Two-sided bounds on the π ionization energies of 2-aminopyrimidine

2-Aminopyrimidine, C₄H₅N₃, is the planar ring N–C(NH₂)–N–CH–CH–CH, numbered 1 to 6 in that order, with N7 on C2. The ring atoms lie on a circle in the yz plane, with z pointing from its centre to C2 and numbers increasing from +z towards +y, and outside bonds are radial (120° angles within substituents). Its bonds, and their symmetric copies, are N1–C2 = 1.34, N3–C4 = 1.33, C4–C5 = 1.40, C2–N7 = 1.35, N–H = 1.01 and C–H = 1.09 Å. Ĥ is the Coulomb Hamiltonian of 8 π electrons (42 more are frozen) in 7 orbitals: π₁² π₂² π₃² π₄² of Hartree–Fock (RHF) in cc-pVDZ, and the 3 virtual π combinations closest to the STO-3G space. Its rounded integrals define a finite-basis problem, not the continuum one. Energies are in eV, with totals counted from E(RHF) = −317.762 Eh. The Fock levels are π₁ −15.96 (29% on C2), π₂ −12.56 (51% on N7), π₃ −11.15 (32% each on N1 and N3), π₄ −8.61 (36% on C5), π₅ 5.63 (32% each on C4 and C6), π₆ 6.63 (39% on C2) and π₇ 12.22 (19% on C2). Percentages are uncertified weights of orbitals on atoms and, below, of vectors in excitations i → a of the RHF determinant (only the largest are listed).

ψ is the lowest of 260 ¹A₁ states (in C₂v). Bound the vertical ionization energies I₁ ≤ I₂ ≤ …, counted within each symmetry, to ²B₁ and ²A₂ states of C₄H₅N₃⁺ in the same orbitals, with trial spaces of up to n + 1 holes and n particles (1h, 2h1p, …) and sharp floors under higher levels. Bounds are rounded outwards. Widths are taken from the printed bounds; other table entries, intermediate steps and diagnostics use unrounded values.

As exceptions, the intervals for I + ε and comparisons between bounds come from the printed numbers. In the tables, the Ritz value θ₁ is an upper bound, and so is rounded up.

A converged Temple bound fixes ψ's energy at −1.7971. Counted from there, Ritz values θ_j are upper bounds on I_j. Let W be the Gram matrix of their residuals, with W₁₁ = σ₁². Let β_m be level m + 1, rounded down after an untimed diagonalization and proved by a Cholesky factorization, so that I_(m+1) ≥ β_m. If θ_m < β_m, the eigenvalues of the m×m matrix θ_j δ_jk − W_jk/√((β_m − θ_j)(β_m − θ_k)) are lower bounds on I₁ to I_m (Lehmann; Temple for m = 1).

²B₁ has 404 states, beginning with 88% π₄ hole, 77% π₂ hole, 53% π₁ hole and 57% π₄² → π₆, and β₁ = 11.47, β₂ = 13.85 and β₃ = 15.35. The bare π₄ hole has θ = 8.611 + 1.797, and 32% of its variance is from 2h1p terms; its largest part is 12% π₃² π₄ → π₅². At 3h2p, θ₁ = 8.358, θ₂ = 11.670, W₁₁ = 4.663, W₂₂ = 6.593 and |W₁₂| = 1.154. Temple gives I₁ ≥ 8.358 − 4.663/(11.47 − 8.358) ≈ 6.85. For m = 2 the diagonal is 8.358 − 4.663/5.492 = 7.51 and 11.670 − 6.593/2.180 = 8.65, and the coupling 1.154/√(5.492×2.180) = 0.334, so I₁ ≥ 7.41 and I₂ ≥ 8.73.
space | size | ms | θ₁ | σ₁ | I₁ ≥ (m = 1) | I₁ ≥ (m = 2) | I₁ ≥ (m = 3) | I₂ without β₁ | I₃ without β₂
1h | 3 | 1 | 10.41 | 6.56 | −30.10 | – | – | ≤ 14.36 | ≤ 17.76
2h1p | 29 | 1 | 9.56 | 5.64 | −7.03 | −28.80 | – | [2.20, 13.03] | ≤ 15.48
3h2p | 127 | 2 | 8.36 | 2.16 | 6.85 | 7.41 | 5.85 | [8.73, 11.67] | [9.97, 14.22]
4h3p | 277 | 7 | 8.28 | 1.33 | 7.72 | 7.94 | 8.01 | [10.89, 11.53] | [12.38, 13.91]
5h4p | 375 | 12 | 8.238 | 0.295 | 8.210 | 8.221 | 8.224 | [11.439, 11.474] | [13.66, 13.87]
6h5p | 401 | 13 | 8.2362 | 0.128 | 8.2310 | 8.2332 | 8.2338 | [11.4650, 11.4718] | [13.840, 13.857]
At 6h5p, m = 3 is 2.2 times as tight as Temple.

²A₂ has 380 states, beginning with 85% π₃ hole, 59% π₄² → π₅, 35% π₂ π₄ → π₅ and 39% π₃² → π₅, and β₁ = 15.19, β₂ = 17.15 and β₃ = 17.77. The bare π₃ hole has θ = 11.150 + 1.797, and 38% of its variance is from 2h1p terms; its largest part is 9.1% π₁ π₄ → π₅. At 2h1p, Temple gives I₁ ≥ 11.743 − 5.226²/(15.19 − 11.743) ≈ 3.81.
space | size | ms | θ₁ | σ₁ | I₁ ≥ (m = 1) | I₁ ≥ (m = 2) | I₁ ≥ (m = 3)
1h | 1 | 0.7 | 12.95 | 6.47 | −5.72 | – | –
2h1p | 23 | 1 | 11.75 | 5.23 | 3.81 | – | –
3h2p | 117 | 2 | 10.75 | 2.10 | 9.75 | 3.60 | –
4h3p | 263 | 6 | 10.65 | 1.08 | 10.38 | 10.45 | 9.14
5h4p | 357 | 10 | 10.6224 | 0.232 | 10.6105 | 10.6138 | 10.6146
6h5p | 379 | 12 | 10.6216 | 0.0626 | 10.6206 | 10.6209 | 10.6209
At 5h4p, m = 3 is 1.5 times as tight as Temple. At 3h2p, m = 2 is 7.2 times looser than Temple.

The best bounds, including those from β, compare with Koopmans' theorem (ε is the Fock level, as rounded) as follows, for the distinct tabulated levels enclosed to within 2 eV:
state | largest part | I | width/I | Koopmans' −ε | I + ε
1 ²B₁ | 88% π₄ hole | [8.2338, 8.2362] | 0.029% | 8.61 | [−0.3762, −0.3738]
1 ²A₂ | 85% π₃ hole | [10.6209, 10.6216] | 0.0066% | 11.15 | [−0.5291, −0.5284]
2 ²B₁ | 77% π₂ hole | [11.47, 11.4718] | 0.016% | 12.56 | [−1.0900, −1.0882]
3 ²B₁ | 53% π₁ hole | [13.85, 13.857] | 0.051% | 15.96 | [−2.110, −2.103]